Bounds on the spin states of two spin-1 ions joined by two ligands at 90°

The cluster has eight orbitals and 12 electrons, with model parameters in eV:
- ions A and B: orbitals d₁ and d₂ at ε = −5.4; U = 5, J = 0.8
- ligands L and M: orbitals x and y at ε = −8; U = 4, J = 0.8
Each atom has Σ εᵢnᵢ + U Σ nᵢ↑nᵢ↓, plus Kanamori's (U − 5J/2)nᵢnⱼ − 2J Sᵢ·Sⱼ + J(c†ᵢ↑c†ᵢ↓cⱼ↓cⱼ↑ + h.c.) for each pair of its orbitals. The hopping −t Σσ (c†ᵢσ cⱼσ + h.c.) has t = 0.85 for A(d₁)–L(x), A(d₁)–L(y), B(d₁)–L(y), A(d₁)–M(x), A(d₁)–M(y) and B(d₁)–M(y); t = −0.85 for B(d₁)–L(x) and B(d₁)–M(x); t = 0.1 for A(d₁)–B(d₁).

E(S) is this finite model's lowest energy with total spin S, measured from −48.4 eV, the rounded minimum without hopping. Which spin is lowest, and how much of the Hilbert space does a proof need?

Bounds are rounded outwards (lower ones down, upper ones up, after a tiny safety margin that can shift even round values). Differences and percentages come from the printed numbers.

Write n(s) for an atom with n electrons and spin s. The atomic multiplets used below are
- A and B: 1(1/2) at −5.4; 2(1) at −8.2; 2(0) at −6.6; 3(1/2) at −5.2
- L and M: 2(1) at −14.4; 2(0) at −12.8 and −11.2; 3(1/2) at −16; 4(0) at −16

Sort the states of spin S into classes by the multiplet on each atom, merging classes that differ by a symmetry of the bond pattern. If a state's parts have lengths xₖ, then ⟨H⟩ ≥ Σ fₖxₖ² − 2Σ τₖₗxₖxₗ, where fₖ is class k's atomic energy and τₖₗ, for l < k, is the norm of the hopping between two classes. So this comparison matrix's lowest eigenvalue bounds E(S) from below. H also conserves the parity of the electron count in each of {A(d₁), L(x), L(y), M(x), M(y), B(d₁)}, A(d₂) and B(d₂), so each parity sector can have its own matrix, and E(S) is at least the least of their bounds. Numerically a lowest state lies in (even, odd, odd) for S = 0, 1 and 2. There the matrix has nine classes for S = 0, nine classes for S = 1 and four classes for S = 2. Hopping within a class lowers f by the amount shown.

class | A L M B | f | τ to earlier rows, S = 0 | τ to earlier rows, S = 1 | τ to earlier rows, S = 2 | x² at the bound, S = 2 | true weight
1 | 2(1) 4(0) 4(0) 2(1) | 0 | – | – | – | 0.691 | 0.698
2 | 2(1) 4(0) 4(0) 2(0) | 1.6 | no such state | – | no such state | – | –
3 | 3(1/2) 4(0) 3(1/2) 2(1) | 3 | 2.40 to 1, 0.0500 within | 2.40 to 1, 1.70 to 2, 0.100 within | 2.40 to 1, 0.100 within | 0.285 | 0.278
4 | 2(0) 4(0) 4(0) 2(0) | 3.2 | – | no such state | no such state | – | –
5 | 3(1/2) 4(0) 3(1/2) 2(0) | 4.6 | 0.0866 to 3, 2.40 to 4, 0.0500 within | 1.70 to 2, 0.0866 to 3, 0.0500 within | no such state | – | –
6 | 3(1/2) 4(0) 4(0) 1(1/2) | 5.8 | 0.173 to 1, 2.08 to 3, 0.100 to 4, 1.20 to 5 | 0.141 to 1, 0.141 to 2, 2.08 to 3, 1.20 to 5 | no such state | – | –
7 | 3(1/2) 3(1/2) 3(1/2) 3(1/2) | 6 | 1.70 to 3, 1.70 to 5 | 1.70 to 3, 1.47 to 5 | 1.70 to 3 | 0.014 | 0.014
8 | 3(1/2) 4(0) 2(1) 3(1/2) | 7.6 | 0.850 to 3, 1.47 to 5 | 1.47 to 3, 1.20 to 5 | 1.70 to 3 | 0.010 | 0.010
9 | 3(1/2) 4(0) 2(0) 3(1/2) | 9.2 | 1.47 to 3, 0.850 to 5 | 1.47 to 3, 0.850 to 5 | no such state | – | –
10 | 3(1/2) 4(0) 2(0) 3(1/2) | 10.8 | 1.47 to 3, 0.850 to 5 | 1.47 to 3, 0.850 to 5 | no such state | – | –

With their entries unrounded, the matrices' lowest eigenvalues are at least −1.9002, −2.3975 and −1.5437. Next, keep all states below a cut in f. Alone they give an upper bound. Keeping their coupling to the rest, whose own block is replaced by floors from its comparison matrix, gives a lower bound. For S = 2 the cuts keep 1, 1, 17, 49 and 69 of 70 states. The last row is a verified diagonalization, and the others took 1.0 s in all.

method | E(0) | E(1) | E(2)
classes by charge alone | ≥ −3.3007 | ≥ −2.7731 | ≥ −1.6966
classes by multiplet | ≥ −2.4567 | ≥ −3.1907 | ≥ −1.6966
classes by multiplet and parity | ≥ −1.9002 | ≥ −2.3975 | ≥ −1.5437
cut at 1 eV | [−1.901, 0.001] | [−2.398, 0.001] | [−1.544, 0.001]
cut at 3 eV | [−1.901, 0.001] | [−2.398, 0.001] | [−1.544, 0.001]
cut at 6 eV | [−1.512, −1.339] | [−1.513, −1.337] | [−1.517, −1.334]
cut at 10 eV | [−1.5111, −1.5109] | [−1.5128, −1.5126] | [−1.5162, −1.5161]
cut at 16 eV | [−1.5111, −1.5110] | [−1.5128, −1.5127] | [−1.5162, −1.5161]
all states | [−1.51107, −1.51106] | [−1.51276, −1.51275] | [−1.51612, −1.51611]

For S = 2 the multiplet bound in the sector shown misses the last row's upper end by 0.02759 eV, or 1.8% of |E(2)|, which measures the gain from hopping. Making the true state's couplings between classes all negative changes nothing, so the slack comes from its parts not attaining the norms and floors. Finer classes needn't help: for S = 1, splitting the charge classes by multiplet lowers the bound. The ground state is a quintet, and the triplet is 3.35 to 3.37 meV higher. Given its upper bound, the rows down to the cut at 6 eV already exclude the other spins shown. Comparing the bounds by multiplet and parity with each other would wrongly favour S = 1. Successive intervals from S = 0 are in the ratio 1 : 1.99, where a Heisenberg coupling gives 1 : 2 and pure double exchange gives equal ones.

With every hopping scaled, the bound by multiplet and parity and a numerical eigenvector give these brackets.

factor | E(0) | E(1) | E(2) | width/|E(2)|
0.25 | [−0.1224, −0.1180] | [−0.1276, −0.1180] | [−0.11880, −0.11787] | 0.79%
0.5 | [−0.491, −0.445] | [−0.565, −0.445] | [−0.4516, −0.4455] | 1.4%
1.5 | [−4.071, −2.864] | [−5.203, −2.894] | [−2.932, −2.877] | 1.9%
2 | [−7.372, −5.780] | [−8.615, −5.129] | [−4.455, −4.372] | 1.9%